Lehmann's and Ritz's bounds from two functions for a quadratic-plus-quartic potential in four dimensions

(a) A particle in four dimensions has H = −∇² + V with V = r⁴/10 + r² (ħ²/2m = 1). E₀ < E₁ < … are its levels with angular momentum ℓ = 2. Enclose E₀ and E₁ with 2 × 2 matrices.
(b) As in (a), with ℓ = 3.

Bounds, including those on roots, are rounded outwards (lower ones down, upper ones up). Percentage gaps come from the rounded numbers as printed.

(a) Writing ψ = r²Yf(r), with Y a spherical harmonic, makes f a radial function in 8 dimensions, with ∇²f = f″ + 7f′/r and weight r⁷.

The harmonic potential V₀ = 9r²/4 has levels eₙ = (3/2)(4n + 8). Since
  V − V₀ + 125/32 = r⁴/10 − 5r²/4 + 125/32 = (1/10)(r² − 25/4)² ≥ 0
min–max gives E₂ ≥ 24 − 125/32 = 643/32 > 20.

Put K = H − 20, and take χ₁ = φ = e^(−3r²/4) and χ₂ = r²φ. Then Kχ₁ = (r⁴/10 − 5r²/4 − 8)φ and Kχ₂ = (r⁶/10 − 5r⁴/4 − 2r² − 16)φ. Averaging over the normalized φ², ⟨rⁿ⁺²⟩/⟨rⁿ⟩ = (n + 8)/3, so ⟨r²⟩ = 8/3, ⟨r⁴⟩ = 80/9, ⟨r⁶⟩ = 320/9, ⟨r⁸⟩ = 4480/27, ⟨r¹⁰⟩ = 71680/81 and ⟨r¹²⟩ = 143360/27. Then
  A₁₁ = (χ₁, Kχ₁) = ⟨r⁴/10 − 5r²/4 − 8⟩ = 8/9 − 10/3 − 8 = −94/9
  A₁₂ = (χ₁, Kχ₂) = ⟨r⁶/10 − 5r⁴/4 − 2r² − 16⟩ = 32/9 − 100/9 − 16/3 − 16 = −260/9
  A₂₂ = (χ₂, Kχ₂) = ⟨r⁸/10 − 5r⁶/4 − 2r⁴ − 16r²⟩ = 448/27 − 400/9 − 160/9 − 128/3 = −2384/27
  B₁₁ = (Kχ₁, Kχ₁) = ⟨r⁸/100 − r⁶/4 − 3r⁴/80 + 20r² + 64⟩ = 224/135 − 80/9 − 1/3 + 160/3 + 64 = 14819/135
  B₁₂ = (Kχ₁, Kχ₂) = ⟨r¹⁰/100 − r⁸/4 + 9r⁶/16 + 109r⁴/10 + 36r² + 128⟩ = 3584/405 − 1120/27 + 20 + 872/9 + 96 + 128 = 124844/405
  B₂₂ = (Kχ₂, Kχ₂) = ⟨r¹²/100 − r¹⁰/4 + 93r⁸/80 + 9r⁶/5 + 44r⁴ + 64r² + 256⟩ = 7168/135 − 17920/81 + 1736/9 + 64 + 3520/9 + 512/3 + 256 = 367144/405
and the overlaps are S = [[1, 8/3], [8/3, 80/9]]. A is negative definite, with determinant 21296/243.

Write E = 20 − s. Ritz's det(A + sS) = 0 is 27s² − 411s + 1331 = 0, with roots of at least 10.5492 and 4.6729. Lehmann's det(B + sA) = 0 is 1796850s² − 27681480s + 92012059 = 0, with roots of at most 10.5533 and 4.8523. The latter is Ritz's method for 1/K on the vectors Kχ, and gives lower bounds on E₀ and E₁, since K has no third negative level.

So 9.4467 ≤ E₀ ≤ 9.4508 and 15.1477 ≤ E₁ ≤ 15.3271, gaps of 0.071% and 3.1% of the numerical spacing. The uncertified numerical values are 9.44736 and 15.22218.

(b) Writing ψ = r³Yf(r), with Y a spherical harmonic, makes f a radial function in 10 dimensions, with ∇²f = f″ + 9f′/r and weight r⁹.

The harmonic potential V₀ = 9r²/4 has levels eₙ = (3/2)(4n + 10). Since
  V − V₀ + 125/32 = r⁴/10 − 5r²/4 + 125/32 = (1/10)(r² − 25/4)² ≥ 0
min–max gives E₂ ≥ 27 − 125/32 = 739/32 > 23.

Put K = H − 23, and take χ₁ = φ = e^(−3r²/4) and χ₂ = r²φ. Then Kχ₁ = (r⁴/10 − 5r²/4 − 8)φ and Kχ₂ = (r⁶/10 − 5r⁴/4 − 2r² − 20)φ. Averaging over the normalized φ², ⟨rⁿ⁺²⟩/⟨rⁿ⟩ = (n + 10)/3, so ⟨r²⟩ = 10/3, ⟨r⁴⟩ = 40/3, ⟨r⁶⟩ = 560/9, ⟨r⁸⟩ = 8960/27, ⟨r¹⁰⟩ = 17920/9 and ⟨r¹²⟩ = 358400/27. Then
  A₁₁ = (χ₁, Kχ₁) = ⟨r⁴/10 − 5r²/4 − 8⟩ = 4/3 − 25/6 − 8 = −65/6
  A₁₂ = (χ₁, Kχ₂) = ⟨r⁶/10 − 5r⁴/4 − 2r² − 20⟩ = 56/9 − 50/3 − 20/3 − 20 = −334/9
  A₂₂ = (χ₂, Kχ₂) = ⟨r⁸/10 − 5r⁶/4 − 2r⁴ − 20r²⟩ = 896/27 − 700/9 − 80/3 − 200/3 = −3724/27
  B₁₁ = (Kχ₁, Kχ₁) = ⟨r⁸/100 − r⁶/4 − 3r⁴/80 + 20r² + 64⟩ = 448/135 − 140/9 − 1/2 + 200/3 + 64 = 31841/270
  B₁₂ = (Kχ₁, Kχ₂) = ⟨r¹⁰/100 − r⁸/4 + 9r⁶/16 + 21r⁴/2 + 41r² + 160⟩ = 896/45 − 2240/27 + 35 + 140 + 410/3 + 160 = 55163/135
  B₂₂ = (Kχ₂, Kχ₂) = ⟨r¹²/100 − r¹⁰/4 + 93r⁸/80 + r⁶ + 54r⁴ + 80r² + 400⟩ = 3584/27 − 4480/9 + 3472/9 + 560/9 + 720 + 800/3 + 400 = 39680/27
and the overlaps are S = [[1, 10/3], [10/3, 40/3]]. A is negative definite, with determinant 3158/27.

Write E = 23 − s. Ritz's det(A + sS) = 0 is 30s² − 472s + 1579 = 0, with roots of at least 10.9082 and 4.8251. Lehmann's det(B + sA) = 0 is 2131650s² − 33866450s + 115670631 = 0, with roots of at most 10.9168 and 4.9707.

So 12.0832 ≤ E₀ ≤ 12.0918 and 18.0293 ≤ E₁ ≤ 18.1749, gaps of 0.14% and 2.4% of the numerical spacing. The uncertified numerical values are 12.08447 and 18.10359.